A sum of squares for the Ising model in a tilted field on an open chain of five sites

Each site has a spin ½ with Pauli matrices X, Y, Z, and a string is a product of these. Enclose the lowest eigenvalue E₀ of
  (a) H = −Z₁Z₂ − Z₂Z₃ − Z₃Z₄ − Z₄Z₅ − 2X₁ − 2X₂ − 2X₃ − 2X₄ − 2X₅ − Z₁ − Z₂ − Z₃ − Z₄ − Z₅
  (b) H = Z₁Z₂ + Z₂Z₃ + Z₃Z₄ + Z₄Z₅ − 4X₁ − X₂ − 4X₃ − X₄ − 4X₅ − Z₁ − 2Z₂ − Z₃ − 2Z₄ − Z₅

Bounds are rounded outwards (lower ones down, upper ones up). Unless stated otherwise, percentages come from the rounded numbers as printed.

(a) Giving each term its own lowest eigenvalue, E₀ ≥ −19. The aim is to write the energy as a constant plus squares A†A, whose means cannot be negative. H is unchanged by the site permutation (1 5)(2 4). Average the ground state over the group that this generates, and write ≃ between operators that then have equal means. Then H ≃ −2Z₁Z₂ − 2Z₂Z₃ − 4X₁ − 4X₂ − 2X₃ − 2Z₁ − 2Z₂ − Z₃. In A†A, two strings with real coefficients leave a cross term only if they commute, and a relative factor i reverses that. Take
  A₁ = 4 − 2Z₃Z₄ − 2X₃ − Z₃ + iZ₃Y₄
    A₁†A₁ = 26 − 16Z₃Z₄ − 16X₃ − 8Z₃ + 4Z₄ − 4X₄ − 4Y₃Y₄ ≃ 26 − 16Z₂Z₃ − 16X₃ − 8Z₃ + 4Z₂ − 4X₂ − 4Y₂Y₃
  A₂ = 7 − 10X₂ − 6iY₂ − 2iZ₁Y₂ − iZ₂Y₃
    A₂†A₂ = 190 − 140X₂ − 120Z₂ − 40Z₁Z₂ + 20Y₂Y₃ + 24Z₁
  A₃ = 10 − 2Z₄Z₅ − 8X₅ − 5Z₅
    A₃² = 193 − 40Z₄Z₅ − 160X₅ − 100Z₅ + 20Z₄ ≃ 193 − 40Z₁Z₂ − 160X₁ − 100Z₁ + 20Z₂
Let W = 5A₁†A₁ + A₂†A₂ + A₃², and compare it with the energy term by term:
operator | coefficient in W | in 40H
Z₁Z₂ | −40 − 40 = −80 | −80
Z₂Z₃ | 5·(−16) = −80 | −80
X₁ | −160 | −160
X₂ | 5·(−4) − 140 = −160 | −160
X₃ | 5·(−16) = −80 | −80
Z₁ | 24 − 100 = −76 | −80
Z₂ | 5·4 − 120 + 20 = −80 | −80
Z₃ | 5·(−8) = −40 | −40
Y₂Y₃ | 5·(−4) + 20 = 0 | 0
1 | 5·26 + 190 + 193 = 513 | 0
So 40H ≃ W − 513 − 4Z₁. As ⟨W⟩ ≥ 0 and no string's mean exceeds 1 in size, E₀ ≥ (−513 − 4)/40 = −12.925.

For an upper bound, take these blocks side by side (unnormalized, with Z = 1 on ↑):
  5|↑↑⟩ + 2|↑↓⟩ + 2|↓↑⟩ + |↓↓⟩ on sites 1 and 2, with ⟨X₁⟩ = ⟨Z₁⟩ = ⟨X₂⟩ = ⟨Z₂⟩ = 12/17, ⟨Z₁Z₂⟩ = 9/17
  6|↑↑⟩ + 2|↑↓⟩ + 2|↓↑⟩ + |↓↓⟩ on sites 3 and 4, with ⟨X₃⟩ = ⟨X₄⟩ = 28/45, ⟨Z₃⟩ = ⟨Z₄⟩ = 7/9, ⟨Z₃Z₄⟩ = 29/45
  2|↑⟩ + |↓⟩ on site 5, with ⟨X₅⟩ = 4/5, ⟨Z₅⟩ = 3/5
A term's mean is the product of its parts' means in the blocks. This gives ⟨H⟩ = −9/17 − (12/17)·(7/9) − 29/45 − (7/9)·(3/5) − 2·(12/17) − 2·(12/17) − 2·(28/45) − 2·(28/45) − 2·(4/5) − 12/17 − 12/17 − 7/9 − 7/9 − 3/5 = −9692/765 ≤ −12.6692.

Hence −12.925 ≤ E₀ ≤ −12.6692, a gap of 2.0% of the trial energy's depth below the spectrum's mean (at 0). Numerically (uncertified) E₀ ≈ −12.7507, so the lower bound has 68% of the slack. Of the unrounded lower bound's slack in the ground state, in shares rounded to add up, the squares in turn hold 50%, 19%, 10%, and the leftover terms 21%.

(b) Term by term, E₀ ≥ −25. Average as before. Then H ≃ 2Z₁Z₂ + 2Z₂Z₃ − 8X₁ − 2X₂ − 4X₃ − 2Z₁ − 4Z₂ − Z₃. Take
  A₁ = 8 + 2Z₂Z₃ − 10Z₂ − Z₃ + 5iY₂ + iY₂Z₃
    A₁†A₁ = 195 + 52Z₂Z₃ − 164Z₂ − 46Z₃ − 96X₂
  A₂ = 3 + Z₃Z₄ − 3X₃
    A₂² = 19 + 6Z₃Z₄ − 18X₃ ≃ 19 + 6Z₂Z₃ − 18X₃
  A₃ = 4 − 4X₅ − iY₅ + iZ₄Y₅
    A₃†A₃ = 34 − 32X₅ − 8Z₅ + 8Z₄Z₅ − 2Z₄ ≃ 34 − 32X₁ − 8Z₁ + 8Z₁Z₂ − 2Z₂
Let W = A₁†A₁ + 7A₂² + 12A₃†A₃:
operator | in W | in 48H
Z₁Z₂ | 12·8 = 96 | 96
Z₂Z₃ | 52 + 7·6 = 94 | 96
X₁ | 12·(−32) = −384 | −384
X₂ | −96 | −96
X₃ | 7·(−18) = −126 | −192
Z₁ | 12·(−8) = −96 | −96
Z₂ | −164 + 12·(−2) = −188 | −192
Z₃ | −46 | −48
1 | 195 + 7·19 + 12·34 = 736 | 0
So 48H ≃ W − 736 + 2Z₂Z₃ − 66X₃ − 4Z₂ − 2Z₃. Thus E₀ ≥ (−736 − 2 − 66 − 4 − 2)/48 = −135/8 = −16.875.

For an upper bound, take these blocks side by side:
  4|↑↑⟩ + |↑↓⟩ + 4|↓↑⟩ + |↓↓⟩ on sites 1 and 2, with ⟨X₁⟩ = 1, ⟨Z₁⟩ = ⟨Z₁Z₂⟩ = 0, ⟨X₂⟩ = 8/17, ⟨Z₂⟩ = 15/17
  4|↑↑⟩ + |↑↓⟩ + 5|↓↑⟩ + |↓↓⟩ on sites 3 and 4, with ⟨X₃⟩ = 42/43, ⟨Z₃⟩ = ⟨Z₃Z₄⟩ = −9/43, ⟨X₄⟩ = 18/43, ⟨Z₄⟩ = 39/43
  |↑⟩ + |↓⟩ on site 5, with ⟨X₅⟩ = 1, ⟨Z₅⟩ = 0
This gives ⟨H⟩ = (15/17)·(−9/43) − 9/43 − 4 − 8/17 − 4·(42/43) − 18/43 − 4 − 2·(15/17) + 9/43 − 2·(39/43) ≤ −16.5595.

Hence −16.875 ≤ E₀ ≤ −16.5595, a gap of 1.9% of the trial energy's depth below the spectrum's mean (at 0). Numerically E₀ ≈ −16.6176, so the lower bound has 82% of the slack. The squares hold 35%, 13%, 3%, and the leftover terms 49%.